The transverse-field Ising model on a square prism with all its sides capped, at Γ = 0.5

With Pauli matrices on 12 sites, H = C − Γ Σ Xᵢ and C = Σ J ZᵢZⱼ over 28 bonds:
J = 2 on 2–6, 2–9, 3–7, 3–10, 6–10, 7–11
J = 1 on 1–4, 2–10, 4–12, 5–8, 5–12, 7–10
J = −1 on 1–2, 1–5, 1–9, 1–12, 2–3, 3–4, 3–11, 4–8, 4–11, 5–6, 5–9, 6–7, 6–9, 7–8, 8–11, 8–12
Bound the lowest energy E₀.

Bounds are rounded outwards (lower ones down, upper ones up), and the values g(b) are rounded down before they are summed. Errors come from the printed bounds.

C is least, −20, in 8 configurations, such as {1,5,6,7,9} down, which frustrates 1–2, 1–12, 2–10, 3–10, 4–12, 7–8. So −20 − 12×0.5 = −26 ≤ E₀ ≤ −20. Give each site half of its bonds' energy, of size at most ½Σ|J|. Xᵢ anticommutes with that, so E₀ ≥ −√(0.5² + 2²) − 6×√(0.5² + 2.5²) − √(0.5² + 3²) − 4×√(0.5² + 3.5²) ≥ −34.543. That ignores frustration. Sharing out only 0.15C, and bounding the rest by C's minimum, E₀ ≥ −0.85×20 − √(0.5² + 0.3²) − 6×√(0.5² + 0.375²) − √(0.5² + 0.45²) − 4×√(0.5² + 0.525²) ≥ −24.906.

No off-diagonal element is positive, so E₀ ≥ min Hψ/ψ over configurations, for any ψ > 0 (Barta). Take ψ = r^(C/2) with r = 0.65. If flipping site i raises C by 2bᵢ, then Hψ/ψ = Σ g(bᵢ) with g(b) = −b/2 − 0.5×0.65ᵇ, which is at least −3.525 at b = 7, −3.038 at 6, −2.559 at 5, −2.09 at 4, −1.638 at 3, −1.212 at 2, −0.825 at 1, −0.5 at 0, −0.27 at −1, −0.184 at −2, −0.321 at −3, −0.802 at −4, −1.81 at −5, −3.63 at −6, −6.7 at −7. The worst configuration at 8 of the 20 values of C:
C | configurations | down spins of the worst | Hψ/ψ
−20 | 8 | {1,5,6,7,9} | g(7) + 4g(5) + 4g(3) + g(1) + 2g(0) ≥ −22.138
−18 | 10 | {5,6,7,9,10} | 2g(7) + g(5) + 5g(3) + g(2) + g(1) + g(0) + g(−1) ≥ −20.606
−16 | 12 | {4,5,6,7,9} | g(7) + 2g(5) + g(4) + 3g(3) + 3g(1) + g(0) + g(−1) ≥ −18.892
−8 | 252 | {2,5,6,7,9} | 2g(5) + 3g(3) + 2g(2) + 2g(1) + g(−1) + g(−3) + g(−5) ≥ −16.507
−6 | 286 | {1,3,5,6,7,9,10} | 2g(5) + 4g(3) + 2g(1) + g(0) + g(−1) + g(−4) + g(−7) ≥ −21.592
0 | 480 | {1,5,6,8,9} | 2g(5) + 2g(3) + 2g(1) + 2g(−1) + 2g(−2) + g(−5) + g(−7) ≥ −19.462
6 | 312 | {1,2,5,6,8,9} | 2g(3) + 3g(1) + g(0) + g(−1) + g(−2) + 2g(−3) + g(−5) + g(−7) ≥ −15.857
18 | 4 | {1,4,5,8} | g(0) + 2g(−1) + 6g(−3) + 2g(−5) + g(−6) ≥ −10.216
The other 12 values of C give at least −20.273, so Barta's bound is E₀ ≥ −22.138.

The eigenvector certifies −21.39556 ≤ E₀ ≤ −21.39555. It has mean X ≈ 0.30, and weight ≈ 0.92 on the 8 minima of C. Optimized Barta and Rayleigh bounds, with sizes counted after symmetry, and errors from that upper end relative to the 1.39555 that it gains below −20:
  log ψ ∝ C (1 parameter): −22.110 (51%) and −21.103 (21%)
  a weight per bond (14 parameters): −21.464 (4.9%) and −21.334 (4.4%)
  + ZᵢZⱼ at distance 2 (32 parameters, 0.1 s): −21.415 (1.4%) and −21.384 (0.83%)
  + all ZᵢZⱼ (36 parameters): −21.410 (1.0%) and −21.3863 (0.66%)
  + any function of each bᵢ (60 parameters, 0.7 s): −21.3971 (0.11%) and −21.3941 (0.10%)
Minimizing ⟨H⟩ subject only to ⟨O†O⟩ ≥ 0 needs no enumeration. It gives −22.486 (78%; 115 moments) with O spanned by 1 and single Paulis and −21.624 (16%; 383 moments, 0.1 s) with bond ZZ too.

The two simple lower bounds at other fields, each retuned, with wC shared out among the sites and the rest bounded by C's minimum:
Γ | w | anticommutation ≥ | r | Barta ≥ | E₀ ≤
0.25 | 0.05 | −22.46 | 0.58 | −20.92 | −20.60
1 | 0.25 | −29.76 | 0.723 | −25.13 | −23.54
3 | 0.75 | −49.28 | 0.8544 | −42.51 | −39.95
10 | 1 | −124.87 | 0.951 | −122.07 | −121.16